Valence bonds for a Heisenberg magnet on a strip of three triangles

Site i has spin sᵢ and spin vector Sᵢ (ħ = 1). Enclose the lowest level E₀ of total spin 1/2, for
  (a) H = S₁·S₂ + S₁·S₃ + 3S₂·S₃ + S₂·S₄ + 3S₃·S₄ + S₃·S₅ + S₄·S₅, with all spins 1/2
  (b) H = 3S₁·S₂ + 3S₁·S₃ + 4S₂·S₃ + 3S₂·S₄ + 4S₃·S₄ + 3S₃·S₅ + 3S₄·S₅, with all spins 1/2
  (c) H = S₁·S₂ + 4S₁·S₃ + S₂·S₃ + S₂·S₄ + S₃·S₄ + 4S₃·S₅ + S₄·S₅, with all spins 1/2
  (d) H = 2S₁·S₂ + S₁·S₃ + 2S₂·S₃ + 4S₂·S₄ + 2S₃·S₄ + S₃·S₅ + 2S₄·S₅, with all spins 1/2

Bounds, including those on percentages, are rounded outwards (lower ones down, upper ones up). Percentages come from the rounded numbers as printed.

(a) Let (i j) be the singlet ↑ᵢ↓ⱼ − ↓ᵢ↑ⱼ, and let the unpaired spin point up. A basis is a = (1 2)(3 4), b = (2 3)(4 5), c = (1 2)(4 5), d = (1 4)(2 3), e = (2 5)(3 4). The operator Tᵢⱼ = ½ − 2Sᵢ·Sⱼ is 1 minus the swap, and crossed bonds reduce by (1 3)(2 4) = (1 2)(3 4) + (1 4)(2 3) and (1 3)↑₂ = (1 2)↑₃ + (2 3)↑₁. It turns a, b, c, d, e into
  T₁₂: 2a, −c, 2c, −a, −a
  T₁₃: a + d, b + c, b + c, a + d, −a − b − c − d
  T₂₃: −d, 2b, −b, 2d, −b
  T₂₄: a + d, b + e, −a − b − d − e, a + d, b + e
  T₃₄: 2a, −e, −a, −a, 2e
  T₃₅: a + c, b + e, a + c, −a − b − c − e, b + e
  T₄₅: −c, 2b, 2c, −b, −b
Here H = 11/4 + K/2 with K = −T₁₂ − T₁₃ − 3T₂₃ − T₂₄ − 3T₃₄ − T₃₅ − T₄₅, and
  Ka = −11a + d
  Kb = −11b + e
  Kc = 3a + 3b − 6c + d + e
  Kd = 3a + 2b + c − 8d + e
  Ke = 2a + 3b + c + d − 8e

The characteristic polynomial is x⁵ + 44x⁴ + 756x³ + 6316x² + 25524x + 39592 = (x² + 20x + 98)(x³ + 24x² + 178x + 404). At x = −11.88 − u, x³ + 24x² + 178x + 404 is −(u³ + 11.64u² + 31.1632u + 0.0910…), which has no zero for u ≥ 0, and at x = −11.87 it has the other sign, about 0.22. The factor x² + 20x + 98 first vanishes at −10 − √2 ≈ −11.41. So the lowest root lies between −11.88 and −11.87. Hence −3.19 ≤ E₀ ≤ −3.185. The best single pairing, (1 2)(3 4), has −3, so resonance supplies between 5.8% and 6.0% of E₀.

(b) Here H = 23/4 + K/2 with K = −3T₁₂ − 3T₁₃ − 4T₂₃ − 3T₂₄ − 4T₃₄ − 3T₃₅ − 3T₄₅, and
  Ka = −23a − 2d
  Kb = −23b − 2e
  Kc = 4a + 4b − 18c + 3d + 3e
  Kd = 4a + 6b + 3c − 14d + 3e
  Ke = 6a + 4b + 3c + 3d − 14e

The characteristic polynomial is x⁵ + 92x⁴ + 3334x³ + 59352x² + 517449x + 1760076 = (x² + 40x + 387)(x³ + 52x² + 867x + 4548). At x = −22 − u, x³ + 52x² + 867x + 4548 is −(u³ + 14u² + 31u + 6). The lowest root is −20 − √13 ≈ −23.6056. Hence E₀ = −17/4 − √13/2 ≈ −6.0528. The best single pairing, (1 2)(3 4), has −21/4, so resonance supplies about 13% of E₀.

(c) Here H = 13/4 + K/2 with K = −T₁₂ − 4T₁₃ − T₂₃ − T₂₄ − T₃₄ − 4T₃₅ − T₄₅, and
  Ka = −13a − 3c − 4d
  Kb = −13b − 3c − 4e
  Kc = −2a − 2b − 12c + d + e
  Kd = a + 5b + 4c − 7d + 4e
  Ke = 5a + b + 4c + 4d − 7e

The characteristic polynomial is x⁵ + 52x⁴ + 1034x³ + 9784x² + 43957x + 74676 = (x² + 24x + 127)(x³ + 28x² + 235x + 588). At x = −15 − u, x³ + 28x² + 235x + 588 is −(u³ + 17u² + 70u + 12). The lowest root is −12 − √17 ≈ −16.1231. Hence E₀ = −11/4 − √17/2 ≈ −4.8116. The best single pairing, (1 2)(3 5), has −15/4, so resonance supplies about 22% of E₀.

(d) Here H = 7/2 + K/2 with K = −2T₁₂ − T₁₃ − 2T₂₃ − 4T₂₄ − 2T₃₄ − T₃₅ − 2T₄₅, and
  Ka = −14a + c − 3d
  Kb = −14b + c − 3e
  Kc = 5a + 5b − 10c + 4d + 4e
  Kd = 3b + c − 9d + e
  Ke = 3a + c + d − 9e

The characteristic polynomial is x⁵ + 56x⁴ + 1222x³ + 12968x² + 66889x + 134144 = (x² + 24x + 131)(x³ + 32x² + 323x + 1024). At x = −15.11 − u, x³ + 32x² + 323x + 1024 is −(u³ + 13.33u² + 40.8963u + 0.338…). The lowest root is −12 − √13 ≈ −15.6056. Hence E₀ = −5/2 − √13/2 ≈ −4.3028. The best single pairing, (1 3)(2 4), has −15/4, so resonance supplies about 13% of E₀.